Bazley's bounds for two particles on a sphere around a magnetic monopole, with van der Waals repulsion

Two charged particles on a sphere that is pierced evenly by five flux quanta have H = ½(π₁² + π₂²) + V, with V = 500/r⁶ along the chord r, for unit radius. The π are kinetic momenta, every Landau level is kept, and there is no Zeeman term. E is the second level with total angular momentum 0, whose states are spatially antisymmetric.

Bounds are rounded outwards (lower ones down, upper ones up). Gaps come from the printed numbers.

Write the state as f(r) times the free state in the lowest Landau level. On f, H = 5/2 + K + V, and means ⟨…⟩ have the weight r¹¹ on [0, 2]. Here Krᵏ = ¼k(k + 12) rᵏ − k(k + 10) rᵏ⁻², so Kr² = −24 + 7r². ⟨Krᵏ⟩ = 0 gives ⟨r⁻⁶⟩ = 1/32, ⟨r⁻⁴⟩ = 3/32, ⟨r⁻²⟩ = 3/10, ⟨r²⟩ = 24/7, ⟨r⁴⟩ = 12, ⟨r⁶⟩ = 128/3, ⟨r⁸⟩ = 768/5 and ⟨r¹⁰⟩ = 6144/11.

K has eigenfunctions f₀ = 1 and f₁ = 1 − (7/24)r², at 0 and 7, and ⟨f₁²⟩ = ⟨1 − (7/12)r² + (49/576)r⁴⟩ = 1 − 2 + 49/48 = 1/48. If P projects on the first n, Schwarz's inequality gives Bazley's V ≥ P(PV⁻¹P)⁻¹P. K plus this smaller operator is an n × n matrix with all other levels untouched, so its levels are lower bounds. V⁻¹ = r⁶/500 needs
⟨f₀|r⁶|f₀⟩ = ⟨r⁶⟩ = 128/3
⟨f₀|r⁶|f₁⟩ = ⟨r⁶ − (7/24)r⁸⟩ = 128/3 − 224/5 = −32/15
⟨f₁|r⁶|f₁⟩ = ⟨r⁶ − (7/12)r⁸ + (49/576)r¹⁰⟩ = 128/3 − 448/5 + 1568/33 = 32/55.
Normalized, V⁻¹ ≈ [[0.08533, −0.02956], [−0.02956, 0.05585]], which is inverted before rounding.
For n = 2, inverting and adding K gives [[14.349, 7.594], [7.594, 28.923]], with second eigenvalue 21.636 + √(7.287² + 7.594²) ≈ 32.161. Merging all its eigenvalues, 11.111 and 32.161, with the untouched 16, 27, … leaves E − 5/2 ≥ 16.000.

From above, ⟨1/r⁶ − (7/24)/r⁴⟩ = 1/32 − 7/256 = 1/256 and ⟨1/r⁶ − (7/12)/r⁴ + (49/576)/r²⟩ = 1/32 − 7/128 + 49/1920 = 1/480 give the Ritz matrix [[15.6250, 13.5316], [13.5316, 57.0000]], with second eigenvalue 36.3125 + √(20.6875² + 13.5316²) ≈ 61.032. Here are the bounds on E − 5/2, with gaps relative to V's shift of this level, about 19.3.
n | lower | upper | gap
2 | 16.000 | 61.033 | 233%
3 | 26.170 | 31.244 | 26%
4 | 26.243 | 26.652 | 2.1%
8 | 26.286539 | 26.286561 | 0.00011%
16 | 26.28654569381 | 26.28654569454 | 3.8×10⁻⁹%
Altogether 28.78654569381 ≤ E ≤ 28.78654569454.